Young-diagram inequalities for an SU(4) strip with four sites, two triangles and one square per cell

For each n ∈ ℤ, the sites aₙ, bₙ, cₙ and dₙ have four states (colours), P swaps two sites, and

H = Σₙ [P(aₙ, bₙ) + P(bₙ, dₙ) + P(aₙ, cₙ) + P(cₙ, dₙ) + P(bₙ, cₙ) + P(bₙ, aₙ₊₁) + P(dₙ, bₙ₊₁)].

Bound the ground-state energy per cell, e, in exact rationals.

Bounds and percentage ranges are rounded outwards (lower ends down, upper ends up), but values after ≈ are rounded to the nearest. The gap and percentages come from the printed bounds.

Averaged over n, let x = ⟨P(aₙ, bₙ) + P(bₙ, dₙ)⟩/2, y = ⟨P(aₙ, cₙ) + P(cₙ, dₙ)⟩/2, z = ⟨P(bₙ, cₙ)⟩ and u = ⟨P(bₙ, aₙ₊₁) + P(dₙ, bₙ₊₁)⟩/2, so that e = 2x + 2y + z + 2u. A block here is two groups of sites, with one coupling inside each and one between them. The sum P(A) of all swaps in a group equals Σ(column − row) over the boxes of its Young diagram, which has at most four rows and is written by row lengths. The swaps across are P(A; B) = P(A ∪ B) − P(A) − P(B), and α⊗β → γ gives the diagrams of A, B and A ∪ B. A block's lowest level, averaged over its images under the lattice's symmetries, is a linear inequality on the means, and a linear program combines these.

Single bonds give x ≥ −1, y ≥ −1, z ≥ −1 and u ≥ −1, so e ≥ −2 − 2 − 1 − 2 = −7. Such blocks of three or four gain nothing in x, y, z and u alone.

Blocks of five sites:
- P(a₁, c₁, d₁, a₂; b₁) is least for [211]⊗[1] → [2111], at −5 + 2 = −3, so 2x + z + u ≥ −3 (the last optimum had −4).
- P(d₁, a₂, c₂, a₃; b₂) is least for [211]⊗[1] → [2111], at −5 + 2 = −3, so x + z + 2u ≥ −3 (was −4).
- P(d₁, a₂, d₂, a₃; b₂) is least for [211]⊗[1] → [2111], at −5 + 2 = −3, so x + u ≥ −3/2 (was −2).
Then e = (1/2)(2x + z + u) + (1/2)(x + z + 2u) + (1/2)(x + u) + 2y ≥ −3/2 − 3/2 − 3/4 − 2 = −23/4 = −5.75. An optimal point is x = −3/4, y = −1, z = −3/4, u = −3/4.

Blocks of six sites:
- P(d₁, a₂, c₂, d₂, a₃; b₂) is least for [221]⊗[1] → [2211], at −5 + 2 = −3, tied with [311]⊗[1] → [3111], so 2x + z + 2u ≥ −3 (was −15/4).
Then e = (2x + z + 2u) + 2y ≥ −3 − 2 = −5. An optimal point is x = −1, y = −1, z = −1, u = 0.

All two-group blocks of up to six among seven consecutive sites (ordered a₁, b₁, c₁, d₁, a₂, …), with 16 unknowns, stay at −5.

From above, take products of antisymmetrized blocks. A swap is −1 inside one, and between blocks its mean is the chance of equal colours. Periods of 1, 2 and 3 cells were searched.
- Single sites, repeated every cell: give colour 1 to a₁, d₁, colour 2 to b₁ and colour 3 to c₁. Then x = 0, y = 0, z = 0 and u = 0, so e ≤ 0.
- Pairs, repeated every three cells: antisymmetrize a₁b₁ in colours {1, 2}, c₁d₁ in colours {3, 4}, a₂c₂ in colours {3, 4}, b₂d₂ in colours {1, 2}, a₃b₃ in colours {3, 4} and c₃d₃ in colours {1, 2}. Then x = (−3×1 + 3×0)/6 = −1/2, y = (−3×1 + 3×0)/6 = −1/2, z = 0 and u = (5×0 + 1/2)/6 = 1/12, so e ≤ −11/6 ≈ −1.8333.
- Up to four sites, repeated every cell: antisymmetrize a₁b₁c₁d₁ in a singlet. Then x = −1, y = −1, z = −1 and u = 1/4, so e ≤ −9/2 = −4.5.

Numerically, weighted clusters of 8 sites certify e ≥ −4.883 (0.8 s for the best cluster tried), and a matrix-product state of bond dimension 32 certifies e ≤ −4.824 (8 s). The gap between the rational bounds −5 and −9/2 is 0.500, about 7.6% of the best upper bound's depth below the infinite-temperature energy of 1.75. By the numerical bounds, the rational lower bound's own error is 23 to 36% of that gap.

The matrix-product state has x = −0.891, y = −0.969, z = −0.948 and u = −0.078 (uncertified). Its excess over −5, which includes its own error, is the sum of each inequality's slack times its multiplier:

inequality | slack | multiplier | product
2x + z + 2u ≥ −3 | 0.114 | 1 | 0.114
y ≥ −1 | 0.031 | 2 | 0.062

These products, from the rounded means, add up to 0.176.

With coupling J on the u bonds, e = 2x + 2y + z + 2Ju. The inequalities above give:

J | optimal x, y, z, u | e ≥
0 to 1 | −1, −1, −1, 0 | −5
1 to 4 | −1/5, −1, −3/5, −1 | −3 − 2J